Flux 0 or π in the Hubbard model on the two-leg ladder

Spin-½ electrons move on an infinite one-dimensional lattice with sites A and B in each cell. Each cell's bonds, with the far end's cell offset in brackets, are of two types:
  α (legs): A–A(1), B–B(1), with t = 1
  β (rungs): A–B, with t = 1.5
Each site has three bonds.

  H = −Σ_bonds t T_ij + Σ_sites U d_i,

with T_ij = Σ_σ (c†_iσ c_jσ + h.c.), n_i = n_i↑ + n_i↓ and d_i = n_i↑ n_i↓. Here U = 4. In a second model t has the opposite sign on A–A(1), in every cell. Which has the lower ground-state energy per site e, at n = 1/4, 1/2, 3/4, 1 and 5/4 electrons per site?

Bounds are rounded outwards (lower ones down, upper ones up), and a tiny safety margin can shift even round values. Gaps come from the printed numbers.

Only the product of signs around a ring matters. The mean diagonal element of the k-th power of the matrix −t_ij sums closed walks of k steps. For k = 2 to 6 it is 4.25, 0, 38.0625, 0 and 385.765625 in the first model, and 4.25, 0, 20.0625, 0 and 102.265625 in the second, so rings of four sites tell them apart.

Lower bounds come from Anderson's argument. In a symmetry-averaged state equivalent terms have equal means, so one cell of H − μ Σ n_i has the same mean as any cluster operator h with the same total coefficient for each type of term. That mean is at least the lowest level of h over all particle numbers. All sites are equivalent. In the second model the symmetries may change signs of c, so within a type a hopping on a reversed bond counts with a minus sign. The coefficients are optimized on the sites A0 B0 A1 B1, and then on A0 B0 A1 B1 A2 B2 A3 B3, there with T_ij and S_i·S_j allowed on further pairs (S_i the spin at i), in 6 s a point. Sites are named by position, so B1 is site B of cell 1. Upper bounds are from matrix-product states of bond dimension up to 56. The gap between the two is given relative to the energy that the upper bound gains over uncorrelated sites, filled at random so as to minimize just the on-site terms.

For the first model at n = 3/4, with sites numbered from 1 as listed, the coefficients on four sites, at μ = 0.36, round to
  h = −2(T_13 + T_24)/2 − 1.5(T_12 + T_34)/2 + 8(d_1 + d_2 + d_3 + d_4)/4 − 0.72(n_1 + n_2 + n_3 + n_4)/4.
With 0, 1, 2, … electrons the lowest levels are about 0.00, −1.93, −3.503, −3.503, −3.29, −1.86, −0.22, 2.99, 6.56. The proved minimum gives e ≥ [−3.5033 + 0.36 × 1.5]/2 ≥ −1.482.

For the second, the coefficients on four sites, at μ = −0.66, round to
  h = T_13 − T_24 − 1.5(T_12 + T_34)/2 + 4(d_1 + d_3)/2 + 4(d_2 + d_4)/2 + 0.66(n_1 + n_3)/2 + 0.66(n_2 + n_4)/2.
The levels are about 0.00, −0.92, −1.84, −1.993, −1.989, 0.67, 3.48, 7.06, 10.64. The proved minimum gives e ≥ [−1.9926 − 0.66 × 1.5]/2 ≥ −1.492.

The table's other lower bounds, including all those on 8 sites, come from separate certificates that are not shown. Unless stated otherwise, what follows uses the better lower bound in each row.
n | model | lower bound, 4 sites | lower bound, 8 sites | upper bound | uncorrelated sites | gap
1/4 | first | −0.876 | −0.836 | −0.785 | 0 | 6.5%
1/4 | second | −0.626 | −0.626 | −0.590 | 0 | 6.1%
1/2 | first | −1.572 | −1.284 | −1.213 | 0 | 5.9%
1/2 | second | −1.251 | −1.112 | −1.045 | 0 | 6.4%
3/4 | first | −1.482 | −1.239 | −1.183 | 0 | 4.7%
3/4 | second | −1.492 | −1.308 | −1.224 | 0 | 6.9%
1 | first | −1.285 | −0.978 | −0.919 | 0 | 6.4%
1 | second | −1.655 | −1.234 | −1.208 | 0 | 2.2%
5/4 | first | −0.482 | −0.239 | −0.183 | 1.000 | 4.7%
5/4 | second | −0.492 | −0.308 | −0.224 | 1.000 | 6.9%

The second energy minus the first lies, at
  n = 1/4: between −0.626 + 0.785 = 0.159 and −0.590 + 0.836 = 0.246, so the first model is lower.
  n = 1/2: between −1.112 + 1.213 = 0.101 and −1.045 + 1.284 = 0.239, so the first model is lower.
  n = 3/4: between −1.308 + 1.183 = −0.125 and −1.224 + 1.239 = 0.015, so these bounds do not decide. The trial energies differ by −0.041.
  n = 1: between −1.234 + 0.919 = −0.315 and −1.208 + 0.978 = −0.23, so the second model is lower.
  n = 5/4: between −0.308 + 0.183 = −0.125 and −0.224 + 0.239 = 0.015, so these bounds do not decide. The trial energies differ by −0.041.
The 4-site bounds already decide n = 1/4. By continuity the two energies cross between n = 1/2 and 1.